Bose–Bose mixture on the fishbone chain at filling 1/2 + 1/2

Each site of the infinite fishbone chain (a backbone of A sites, each with two B sites hanging from it) holds any number of bosons a and b, with n = n_a + n_b. An A site (1/3 of all) has 2 backbone bonds and 2 side bonds, and a B site has 1 side bond.
H = −Σ_backbone K_ij − ½ Σ_side K_ij + Σ u_i, with K_ij = a_i†a_j + b_i†b_j + h.c. and u = (3/2)n_a(n_a − 1) + (3/2)n_b(n_b − 1) − ¾n_a n_b.
Bound e, the lowest energy per site at mean density ⟨n_a⟩ = 1/2 and ⟨n_b⟩ = 1/2.

Bounds and percentage ranges are rounded outwards (lower ends down, upper ends up). Gaps and other percentages come from the printed numbers.

Anderson's bound writes H as a sum of overlapping cluster Hamiltonians h, each at least its lowest level. A chemical potential handles the density: replacing u by v = u + 1.2n shifts e by 1.2. Each h conserves N = Σ n, so small N can be diagonalized (levels at or near the minimum are rounded down, to certified floors). For the tail of large N, h is bounded by a sum of one-site floors, since ±K_ij ≤ n_i + n_j, and minimizing over the composition gives u ≥ (9/16)n² − (3/2)n.
A backbone bond has h = −K₁₂ + (1/3)(v₁ + v₂). On |a, b⟩, |ab, 0⟩ (symmetrized) it is [0.8, −2; −2, 0.55]. For N = 0…9 the lowest levels, with their (N_a, N_b), are 0, −0.6 (1, 0), −1.329 (1, 1), −1.617 (2, 1), −2.0302 (2, 2), −1.966 (3, 2), −2.027 (3, 3), −1.605 (4, 3), −1.308 (4, 4), −0.523 (5, 4). For whole n the floor is 0.1875n² − 1.1n ≥ 0.6n − 3.8125 on each end, so h ≥ 0.6N − 7.625, which is at least −1.625 from N = 10 on.
A side bond, from A to B, has h = −½K₁₂ + (1/6)v₁ + v₂. On |0, ab⟩, |b, a⟩, |a, b⟩, |ab, 0⟩ it is [1.65, −1/2, −1/2, 0; −1/2, 1.4, 0, −1/2; −1/2, 0, 1.4, −1/2; 0, −1/2, −1/2, 0.275]. For N = 0…7 the lowest levels, with their (N_a, N_b), are 0, −0.007 (1, 0), −0.1266 (1, 1), 0.133 (2, 1), 0.274 (2, 2), 0.797 (3, 2), 1.206 (3, 3), 2.03 (4, 3). For whole n the floor is 0.09375n² − 0.55n ≥ 0.7n − 4.15625 on A and 0.5625n² − 0.8n ≥ 0.7n − 0.9375 on B, so h ≥ 0.7N − 5.09375, which is at least 0.5062 from N = 8 on.
So e ≥ −1.2 + 1/3 × (−2.0302) + 2/3 × (−0.1266) ≥ −1.962.

Trial states bound e from above. The best Gutzwiller product of one-site states that was found has probabilities P(0), P(1), … ≈ 0.072, 0.252, 0.359, 0.224, 0.076, 0.015, 0.002, <0.001, … with |⟨a⟩| = 0.96 and |⟨b⟩| = 0.96 on A, and 0.609, 0.303, 0.083, 0.005, <0.001, … with |⟨a⟩| = 0.46 and |⟨b⟩| = 0.46 on B. From its unrounded amplitudes, on-site energy 0.283 and hopping −1.809 give e ≤ −1.526. Products of clusters of 2 and 1 sites, holding 1/2 of the backbone bonds, give −1.543. Matrix-product states of bond dimension 2, 4 and 8 give −1.565, −1.591 and −1.598.

In the table, a cluster's bonds first have equal weights within a class, each with its share of its ends. Then each u, n_a, n_b and bond gets its own weight. The chemical potential is optimized for every entry. Sectors up to the listed N are certified one by one, on symmetric states, which hold the lowest level by Perron–Frobenius. An asterisk means that the tail's floor is reached, so a higher N could do better. Gaps from the reweighted bounds to −1.598 are relative to T = 1.85, the size of the hopping energy in the matrix-product state.
clusters | sites | N ≤ | states in the largest sector | e ≥ (equal) | e ≥ (reweighted) | gap | seconds
bonds | 2, 2 | 18 | 100 | −1.961 | −1.869* | 15% | 3
pairs of adjacent bonds of one class | 3, 3 | 24 | 4165 | −1.860 | −1.761* | 8.8% | 52

For the pairs of adjacent bonds of one class, leaving the weights of n or of u unoptimized gives −1.763 or −1.786. With all weights free, also making equivalent sites agree on every P(n) up to n = 4 gives −1.755. Thus −1.755 ≤ e ≤ −1.598, and the Gutzwiller bound is too high by 3.8% to 13% of T.

With the hopping scaled by s, using reweighted bonds:
s | e ≥ | Gutzwiller e ≤
1/4 | −0.575 (limited by the tail) | −0.460
1/2 | −0.946 | −0.725
3/4 | −1.397 | −1.095
5/4 | −2.348 (limited by the tail) | −1.994
3/2 | −2.848 (limited by the tail) | −2.483
2 | −3.903 (limited by the tail) | −3.502
As e is concave in s, the true hopping energy at s = 1 is at least (−3.903 + 1.598)/1 = −2.305 and at most (−1.598 + 0.575)/0.75 = −1.364.